Lowest level of an octomino with free, attractive and hard walls

· A B ·
C D E F
· G H ·

In the union of these 8 unit squares, a particle has the energy ∫|∇ψ|² + ∮αψ², so that ∂ψ/∂n + αψ = 0 on the boundary. Here α = ∞ (hard, ψ = 0) along the top of C and the right of F; α = −0.5 along the bottom of GH, the left of A and the bottom of F; and α = 0 (free, or Neumann) on every other wall. Bound the lowest eigenvalue λ, in the continuum, and decide its sign. Which shared edges matter most to the lower bound?

Bounds are rounded outwards (lower ones down, upper ones up). Gaps and losses come from the printed numbers.

Along a straight run of squares, the energy per unit probability is at least the lowest level of an interval with the same length and end coefficients.

direction | runs | length | α at the ends | level ≥
along x | AB | 2 | −0.5, 0 | −0.360
along x | CDEF | 4 | 0, ∞ | 0.154
along x | GH | 2 | 0, 0 | 0
along y | ADG, BEH | 3 | −0.5, 0 | −0.293
along y | C | 1 | 0, ∞ | 2.467
along y | F | 1 | −0.5, 0 | −0.596

No square's two runs are cheaper than A's, so slicing gives λ ≥ −0.653.

From above, try a piecewise bilinear ψ with these corner values:

 ·  5  4  5  ·
 0  0  6  5  0
 2  7 10  9  0
 · 18 18 19  ·

Summed over A to H, ∫|∇ψ|² = (100 + 10 + 184 + 312 + 102 + 334 + 564 + 490)/6 = 1048/3 and ∫ψ² = (544 + 904 + 268 + 1344 + 2076 + 604 + 6600 + 7300)/36 = 4910/9. The integral of ψ² is 2105/3 where α = −0.5. So λ ≤ −27/9820 ≤ −0.002749.

Hersch's method gives each shared edge its own number p, and adds p∫ψ² over that edge to the energy on one side and −p∫ψ² on the other, which changes nothing in total. Each square then separates into intervals with these Robin coefficients at their ends (α at walls), and λ is at least the lowest square's level. The table gives each interval's two coefficients and its ground state, with rounded constants and coordinates measured within the square, and adds up the exact levels, each rounded down.

square | x ends: ground state | y ends: ground state | level ≥
A | (−0.5, 0.15): cosh(0.692(1−x) + 0.22) | (0.35, 0): cos(0.559(1−y)) | −0.480 + 0.312 = −0.168
B | (−0.15, 0): cosh(0.397(1−x)) | (0, 0): 1 | −0.158
C | (0, −1.5): cosh(1.62x) | (0, ∞): cos(πy/2) | −2.631 + 2.467 = −0.164
D | (1.5, 0.04): cos(1.02x − 0.98) | (−0.7, −0.35): cosh(1.09(1−y) − 0.33) | 1.030 − 1.193 = −0.163
E | (−0.04, 0.85): cos(0.778x + 0.051) | (−0.62, 0): cosh(0.879(1−y)) | 0.605 − 0.772 = −0.167
F | (−0.85, ∞): sin(0.661(1−x)) | (−0.5, 0): cosh(0.772(1−y)) | 0.436 − 0.596 = −0.160
G | (0, −0.02): cosh(0.142x) | (−0.5, 0.7): sinh(0.375(1−y) + 0.60) | −0.021 − 0.141 = −0.162
H | (0.02, 0): cos(0.141(1−x)) | (−0.5, 0.62): sinh(0.428(1−y) + 0.85) | 0.019 − 0.183 = −0.164

Hence λ ≥ −0.168, set by A. Subdividing tightens this. Each row below uses the optimal p on its grid for the lower bound, and Rayleigh–Ritz with piecewise biquadratic functions for the upper one. The best trial state's kinetic energy is 0.495. Graded parts grow as 1:3:5:… from both ends.

parts per side | numbers p | functions | lower | upper | gap/kinetic energy | time
1 | 9 | 41 | −0.163 | −0.067 | 19% | 10 ms
2 equal | 50 | 147 | −0.142 | −0.079 | 13% | 10 ms
4 graded | 228 | 551 | −0.118 | −0.091 | 5.5% | 30 ms
8 graded | 968 | 2127 | −0.107 | −0.095 | 2.4% | 90 ms
16 graded | 3984 | 8351 | −0.1019 | −0.0973 | 0.93% | 0.4 s

The attraction pulls λ below zero, which the bilinear trial state is the first to prove.

The undivided squares give −0.1626 with optimal p. Here one edge at a time is held at p = 0, a plain Neumann cut, and the others are re-optimized.

edge | size of its best p | λ ≥ | loss
D–G | 0.70 | −0.3031 | 0.1405
E–H | 0.61 | −0.2885 | 0.1259
C–D | 1.50 | −0.2850 | 0.1224
E–F | 0.85 | −0.2403 | 0.0777
A–D | 0.35 | −0.2116 | 0.0490
A–B | 0.15 | −0.1675 | 0.0049
G–H | 0.02 | −0.1633 | 0.0007
D–E | 0.05 | −0.1630 | 0.0004
B–E | 0.003 | −0.1626 | <0.0001

The largest p, 1.50 at C–D, isn't the most needed: its two squares hold 9.6% of the best trial state, and those of D–G hold 40%.